Li₃Be¹²⁺ as a long rectangle, lowest π state: a lower bound from the local energy of a combination of Slater functions

An electron moves around these fixed nuclei, with positions (x, y, z) in bohr:
  1: charge 4 at (1.79, 0.89, 0)
  2: charge 3 at (1.79, −1.51, 0)
  3: charge 3 at (−3.01, 0.89, 0)
  4: charge 3 at (−3.01, −1.51, 0)
E is the lowest level that is odd in z. In atomic units, without the constant repulsion between the nuclei, H = −∇²/2 + V, where V is the sum over the nuclei of −(charge)/(distance from the nucleus). The lowest such state is χ = z times a positive function, as it has no nodes beyond those that its symmetry forces. Since ∇²χ = 0, ∇²(χf) = χΔf, where Δf = ∇²f + 2∇χ·∇f/χ.
A variational calculation with many Gaussians gives E ≈ −4.439 (computed). The task is to prove a lower bound without a basis set.

Terms that are alike share a coefficient, and are written as sums:
  Σ is over all the nuclei
  Σ_A is over nucleus 1
  Σ_B is over nucleus 2
  Σ_C is over nucleus 3
  Σ_D is over nucleus 4
  Σ_K is over the pair (1, 2), 2.4 apart
  Σ_M is over the pair (1, 3), 4.8 apart
  Σ_N is over the pair (2, 4), 4.8 apart
  Σ_O is over the pair (1, 4), 5.4 apart
  Σ_P is over the pair (2, 3), 5.4 apart
Inside a sum, a is the electron's distance from the first nucleus and b from the second. So |∇a| = 1 and Δa = 4/a, and c = ∇a·∇b is the cosine of the angle between the directions to the two nuclei. Also r² = x² + y² + z².

For a positive function P, which may have cusps but no kink across a surface, the local energy of φ = χP is
  W = Hφ/φ = V − ΔP/(2P).
For any state ψ of this symmetry, integration by parts gives ⟨ψ|H − W|ψ⟩ = ∫|∇ψ − ψ∇φ/φ|²/2 ≥ 0, so E ≥ inf W (Barta's inequality). If P is a linear combination of fixed functions, W ≥ a given bound is one linear constraint on the coefficients for each point, so the best bound comes from linear programs, and needs no integrals. Only a few constraints are active. Adding a multiple of f to P changes W at the rate ((V − W)f − Δf/2)/P. The sum of these rates, weighted by the active constraints' Lagrange multipliers, is the rate at which the best bound starts to change, so it gives the coefficient's sign. The exception is an f that outgrows P far away, as a negative coefficient would then make P negative. Limits are for ε → 0⁺. Where W diverges, the constraint is that its leading coefficient is not negative, and the rates are those of that coefficient. The rates use the printed coefficients. Multipliers and optimized values are only computed. The multipliers add up to 1, apart from those where W diverges, and negligible ones are left out. “Proved” means that P > 0 and W ≥ the bound were verified for all configurations by interval arithmetic on boxes, with 1/r as a coordinate far away, and with each pole bounded through its coefficient. Proved bounds are rounded down, and the gaps and their percentages come from the bounds and E as printed.

Far away, W tends to −k²/2 if P falls off as exp(−kr), so the bound can only approach E if k ≤ √(−2E) ≈ 2.98. Start with equal orbitals on all the nuclei, P = Σ(exp(−2.6a)). At a nucleus, W has a pole with coefficient 5.2/P minus the charge. For one nucleus of each kind:
  nucleus 1: P ≈ 1.002, coefficient 1.190
  nucleus 2: P ≈ 1.002, coefficient 2.190
  nucleus 3: P ≈ 1.002, coefficient 2.190
  nucleus 4: P ≈ 1.002, coefficient 2.190
No pole is negative, and E ≥ −6.3 is proved, which leaves a gap of 1.9 to the computed E. W is lowest at (−0.6, −0.2, 0), 2.6 from nuclei 1 and 3, which is constraint (1).

Each new term comes from a scan of simple ones, with exponents and constants sized from the variational calculation. Every candidate in turn is added, with all the coefficients roughly optimized, and is set aside if that fails or makes them very large. One of the rest is picked by how close its bound comes to the computed E, with a penalty for a long formula. The other candidates shown are sampled afterwards, favouring those that gain, but leaving out any that beat it or nearly tie. Pairs of the candidates shown are tried too, though some may be skipped. A pair is kept only if it looks clearly better than those tried that include the term picked and have no tiny coefficient. The search also tries dropping a term that it added earlier. These tries are reported only when they are adopted.

Round 1. About 190 candidates are tried for a term βf, including these:
  f = Σ_K(a² exp(−2.6b)), Δf = Σ_K((10 − 10.4a²/b + 6.76a² − 10.4ac) exp(−2.6b)). It outgrows P far away, so β ≥ 0.
  f = Σ_K((a + b) exp(−1.3a − 1.3b)), Δf = Σ_K((4/a − 5.2(a + b)/a + 4/b − 5.2(a + b)/b − 5.2(1 + c) + 3.38(1 + c)(a + b)) exp(−1.3a − 1.3b)). It outgrows P far away, so β ≥ 0.
  f = Σ_K(ab exp(−1.3a − 1.3b)), Δf = Σ_K((4a/b + 4b/a − 2.6a(3 + c) − 2.6b(3 + c) + 2c + 3.38ab(1 + c)) exp(−1.3a − 1.3b)). It outgrows P far away, so β ≥ 0.
  f = Σ_C(exp(−2.6a)), Δf = Σ_C((6.76 − 10.4/a) exp(−2.6a)).
With all the coefficients optimized again:
  f | rate at (1) | best β | bound
  Σ_K(a² exp(−2.6b)) | 0.66 | 0.028 | −6.27
  Σ_K((a + b) exp(−1.3a − 1.3b)) | 1.6 | 3.8 | −5.89
  Σ_K(ab exp(−1.3a − 1.3b)) | 2.9 | 1.8 | −5.80
  Σ_C(exp(−2.6a)) | 0.0066 | no gain (meaning under about 1% of what is left to gain)
Keep Σ_K(ab exp(−1.3a − 1.3b)), so that P = Σ(exp(−2.6a)) + β Σ_K(ab exp(−1.3a − 1.3b)).
With β = 1, E ≥ −5.83 is proved, which leaves a gap of 1.4.

Round 2. About 190 candidates are tried for a term γf, including these:
  f = Σ_K(exp(−2.6a)/(1 + b)), Δf = Σ_K((−10.4/(a(1 + b)) + 6.76/(1 + b) − 4/(b(1 + b)²) + 5.2c/(1 + b)² + 2/(1 + b)³) exp(−2.6a)).
  f = Σ_A(a exp(−2.6a)), Δf = Σ_A((4/a − 15.6 + 6.76a) exp(−2.6a)).
  f = Σ_O(exp(−2.08a − 0.52b)), Δf = Σ_O((−8.32/a − 2.08/b + 0.2704(17 + 8c)) exp(−2.08a − 0.52b)).
  f = Σ_O(exp(−0.52a − 2.08b)), Δf = Σ_O((−2.08/a − 8.32/b + 0.2704(17 + 8c)) exp(−0.52a − 2.08b)).
  f = Σ_N(exp(−1.3a − 1.3b)), Δf = Σ_N((−5.2/a − 5.2/b + 3.38(1 + c)) exp(−1.3a − 1.3b)).
  f = Σ_K(b² exp(−2.6a)), Δf = Σ_K((10 − 10.4b²/a + 6.76b² − 10.4bc) exp(−2.6a)).
With all the coefficients optimized again:
  f | best γ | bound
  Σ_K(exp(−2.6a)/(1 + b)) | no gain
  Σ_A(a exp(−2.6a)) | no gain
  Σ_O(exp(−2.08a − 0.52b)) | 34 | −5.63
  Σ_O(exp(−0.52a − 2.08b)) | 0.50 | −5.67
  Σ_N(exp(−1.3a − 1.3b)) | 1.4 | −5.67
  Σ_K(b² exp(−2.6a)) | no gain
Keep Σ_O(exp(−2.08a − 0.52b)), so that P = Σ(exp(−2.6a)) + β Σ_K(ab exp(−1.3a − 1.3b)) + γ Σ_O(exp(−2.08a − 0.52b)).
With γ = 30 and β = 1, E ≥ −5.64 is proved, which leaves a gap of 1.2.
At the optimum, the active constraints are:
  (1) (−2, −0.3, 0), 1.6 from nuclei 3 and 4: multiplier 0.9
  (2) (1.8, −0.6, 0), 0.91 from nucleus 2: multiplier 0.1

Round 3. So far k = 2.6. Try other values in P = Σ(exp(−ka)) + β Σ_K(ab exp(−0.5ka − 0.5kb)) + γ Σ_O(exp(−0.8ka − 0.2kb)), optimizing the coefficients for each:
  k = 2.1: −5.68
  k = 2.3: −5.55
  k = 2.5: −5.53
  k = 2.6: −5.63
  k = 2.8: −5.87
  k = 2.9: −6.00
Keep k = 2.5, so that P = Σ(exp(−2.5a)) + β Σ_K(ab exp(−1.25a − 1.25b)) + γ Σ_O(exp(−2a − 0.5b)).
With γ = 10 and β = 0.9, E ≥ −5.55 is proved, which leaves a gap of 1.1.
At the optimum, the active constraints are:
  (1) (−1.9, −0.3, 0), 1.6 from nuclei 3 and 4: multiplier 0.83
  (2) (1.75, −0.56, 0), 0.95 from nucleus 2: multiplier 0.17

Round 4. About 180 candidates are tried for a term δf, including these:
  f = Σ_M(exp(−1.25a − 1.25b)/(a + b)), Δf = Σ_M((−5/(a(a + b)) − 5/(b(a + b)) + 3.125(1 + c)/(a + b) − 4/(a(a + b)²) − 4/(b(a + b)²) + 5(1 + c)/(a + b)² + 4(1 + c)/(a + b)³) exp(−1.25a − 1.25b)).
  f = Σ_D(a² exp(−2.5a)), Δf = Σ_D((10 − 20a + 6.25a²) exp(−2.5a)).
  f = Σ_B(a² exp(−2.5a)), Δf = Σ_B((10 − 20a + 6.25a²) exp(−2.5a)).
  f = Σ_N(a exp(−2.5b)), Δf = Σ_N((4/a − 10a/b + 6.25a − 5c) exp(−2.5b)).
  f = Σ_A(exp(−2.5a)), Δf = Σ_A((6.25 − 10/a) exp(−2.5a)).
With all the coefficients optimized again:
  f | rates at (1), (2) | weighted sum | best δ | bound
  Σ_M(exp(−1.25a − 1.25b)/(a + b)) | 0.0070, −0.00037 | 0.0057 | 66 | −5.46
  Σ_D(a² exp(−2.5a)) | 1.4, −0.0016 | 1.2 | 0.092 | −5.44
  Σ_B(a² exp(−2.5a)) | −0.021, 0.082 | −0.0035 | no gain
  Σ_N(a exp(−2.5b)) | −0.73, −0.00012 | −0.61 | no gain
  Σ_A(exp(−2.5a)) | −0.0030, −0.15 | −0.028 | −0.80 | −5.52
Keep Σ_D(a² exp(−2.5a)), so that P = Σ(exp(−2.5a)) + β Σ_K(ab exp(−1.25a − 1.25b)) + γ Σ_O(exp(−2a − 0.5b)) + δ Σ_D(a² exp(−2.5a)).
With δ = 0.1, γ = 10 and β = 1.8, E ≥ −5.44 is proved, which leaves a gap of 1.0.
At the optimum, the active constraints are:
  (1) (1.73, −0.55, 0), 0.96 from nucleus 2: multiplier 0.679
  (2) (1.92, 0.07, 0), 0.83 from nucleus 1: multiplier 0.32
  (3) (−1.8, −0.2, 0), 1.6 from nucleus 3: multiplier 0.001

Round 5. About 180 candidates are tried for a term ηf, including these:
  f = Σ_K((b² − a²) exp(−4b)), Δf = Σ_K((16a²/b − 32b − 16a² + 16ac + 16b²) exp(−4b)).
  f = Σ_K((a − b)² exp(−1.25a − 1.25b)), Δf = Σ_K((8(a − b)/a − 5(a − b)²/a − 8(a − b)/b − 5(a − b)²/b + 4(1 − c) + 3.125(1 + c)(a − b)²) exp(−1.25a − 1.25b)).
  f = Σ_P(a exp(−2.5b)), Δf = Σ_P((4/a − 10a/b + 6.25a − 5c) exp(−2.5b)).
  f = Σ_M(exp(−1.25a − 2.5b)), Δf = Σ_M((−5/a − 10/b + 1.5625(5 + 4c)) exp(−1.25a − 2.5b)).
  f = Σ_M((a + b)² exp(−1.25a − 1.25b)), Δf = Σ_M((8(a + b)/a − 5(a + b)²/a + 8(a + b)/b − 5(a + b)²/b + 4(1 + c) − 10(1 + c)(a + b) + 3.125(1 + c)(a + b)²) exp(−1.25a − 1.25b)).
  f = Σ_B(a exp(−2.5a)), Δf = Σ_B((4/a − 15 + 6.25a) exp(−2.5a)).
With all the coefficients optimized again:
  f | rates at (1), (2), (3) | weighted sum | best η | bound
  Σ_K((b² − a²) exp(−4b)) | 1.5, 0.041, 0.000022 | 1.0 | 0.053 | −5.39
  Σ_K((a − b)² exp(−1.25a − 1.25b)) | −0.46, −0.12, −0.00086 | −0.35 | −0.95 | −5.12
  Σ_P(a exp(−2.5b)) | −0.000095, −0.000081, −1.3 | −0.0014 | no gain
  Σ_M(exp(−1.25a − 2.5b)) | −0.0000086, −0.000011, 0.0064 | −0.0000030 | no gain
  Σ_M((a + b)² exp(−1.25a − 1.25b)) | −0.049, −0.053, 1.2 | −0.049 | no gain
  Σ_B(a exp(−2.5a)) | 0.25, −0.12, −0.0092 | 0.13 | 0.72 | −5.38
Keep Σ_K((a − b)² exp(−1.25a − 1.25b)), so that P = Σ(exp(−2.5a)) + β Σ_K(ab exp(−1.25a − 1.25b)) + γ Σ_O(exp(−2a − 0.5b)) + δ Σ_D(a² exp(−2.5a)) + η Σ_K((a − b)² exp(−1.25a − 1.25b)).
With η = −0.8, δ = 1.6, γ = 7 and β = 0.1, E ≥ −5.14 is proved, which leaves a gap of 0.70.

So far, P = Σ(exp(−2.5a)) + 0.1 Σ_K(ab exp(−1.25a − 1.25b)) + 7 Σ_O(exp(−2a − 0.5b)) + 1.6 Σ_D(a² exp(−2.5a)) − 0.8 Σ_K((a − b)² exp(−1.25a − 1.25b))
gives E ≥ −5.14. The gap is 16% of the binding energy, −E.

The search went further. Those steps are left out, as each gained little or was not proved, but they did lead to a better bound. The best one proved is E ≥ −5.06, which leaves a gap of 0.62, and comes from
  P = Σ(exp(−2.5a)) + 3 Σ_O(exp(−2a − 0.5b)) + 1.1 Σ_D(a² exp(−2.5a)) − 0.7 Σ_K((a − b)² exp(−1.25a − 1.25b)) + 400 Σ_P(exp(−1.25a − 2.5b)).